Three-photon Rabi model with a Kerr term: can a converged truncation be trusted?

A doublet (σz = ±1, σ₊ = σ₋† = |↑⟩⟨↓|) couples to an untruncated oscillator a. In units of a's quantum,
H = a†a + 0.5σz + 0.0075a†²a² + 0.1(a³ + a†³)(σ₊ + σ₋).
Among the states that H connects to |0,↓⟩ (no quanta), the lowest level seems to settle when a few are kept. Is that plateau the sector's ground energy?

Bounds are rounded outwards (lower ones down, upper ones up). Gaps and percentages come from the printed numbers.

a³σ₊ annihilates |0,↓⟩, and a†³σ₊ and a†³σ₋ alternately generate |0,↓⟩, |3,↑⟩, |6,↓⟩, |9,↑⟩, |12,↓⟩, …. In this chain d(n) = ⟨n|H|n⟩ and β(n) = ⟨n−1|H|n⟩², counting sites from 0.
|6j,↓⟩: d(2j) = 6j − 0.5 + 0.0075(6j)(6j−1) = 0.27j² + 5.955j − 0.5, β(2j) = 0.01(6j)(6j−1)(6j−2).
|6j+3,↑⟩: d(2j+1) = (6j+3) + 0.5 + 0.0075(6j+3)(6j+2) = 0.27j² + 6.225j + 3.545, β(2j+1) = 0.01(6j+3)(6j+2)(6j+1).
Thus d = −0.5, 3.545, 5.725, 10.04, 12.49, 17.075, 19.795, 24.65, … and β = 0, 0.06, 1.2, 5.04, 13.2, 27.3, 48.96, 79.8, ….

Cut after sites 1, 2, 3, 4, 6 and 8, the chain gives the upper bounds −0.51477912, −0.51551101, −0.51557489, −0.51558235, −0.51558371 and −0.51558377.

Further along, a flat wave of alternating sign has about this energy:
n | (d(n) + d(n+1))/2 | β(n+1) | β(n+2) | mean d minus both √β
2 | 7.8825 | 5.04 | 13.2 | 2.00
4 | 14.7825 | 27.3 | 48.96 | 2.56
10 | 38.7225 | 327.36 | 428.4 | −0.0684
20 | 89.4225 | 2382.66 | 2745.6 | −11.8
40 | 231.3225 | 18157.26 | 19530 | −43.2
100 | 981.0225 | 275433.06 | 283723.2 | −76.5
200 | 3310.5225 | 2181666.06 | 2214445.2 | 345
400 | 12019.5225 | 17366532.06 | 17496889.2 | 3669

For any weight q > 0, a link can lower the energy by at most qψ(n)² + (β/q)ψ(n−1)², by a completed square. So H ≥ diag R, with R(n) = d(n) − q(n) − β(n+1)/q(n+1) and q(0) = 0. The weights q(2j) = 0.00625(6j)(6j−1) and q(2j+1) = 0.00625(6j+3)(6j+2) give
R(2j) = 0.27j² + 5.955j − 0.5 − 0.00625(6j)(6j−1) − 1.6(6j+1) = 0.045j² − 3.6075j − 2.1,
R(2j+1) = 0.27j² + 6.225j + 3.545 − 0.00625(6j+3)(6j+2) − 1.6(6j+4) = 0.045j² − 3.5625j − 2.8925.
So the lowest energy is E ≥ R(80) = −74.4.

Now keep up to 122 sites exact. Positive Schur pivots on those sites prove each lower bound. With S = d(0) − E ≈ 72.4:
last site kept | lower (pivots) | upper (chain cut there) | gap/S | time
15 | −74.4 (tail) | −0.5 | 1.0 | 7 ms
29 | −74.4 (tail) | −9.5 | 0.90 | 8 ms
49 | −74.4 (tail) | −35.7 | 0.53 | 9 ms
71 | −74.4 (tail) | −59.7 | 0.20 | 10 ms
95 | −73.24 | −71.80 | 0.020 | 10 ms
121 | −72.94112 | −72.94061 | 7.0e-6 | 20 ms
(tail): set by the least R further out.

So the plateau is misleading: E lies at least 72.42 below −0.51558377. The last trial state peaks on site 82, |246,↓⟩, with ⟨a†a⟩ ≈ 248 and ⟨σz⟩ ≈ −0.001, where the chain cut after site 8 has ⟨a†a⟩ ≈ 0.0131 and ⟨σz⟩ ≈ −0.992 (uncertified). The first bound is short by 2.0% of S.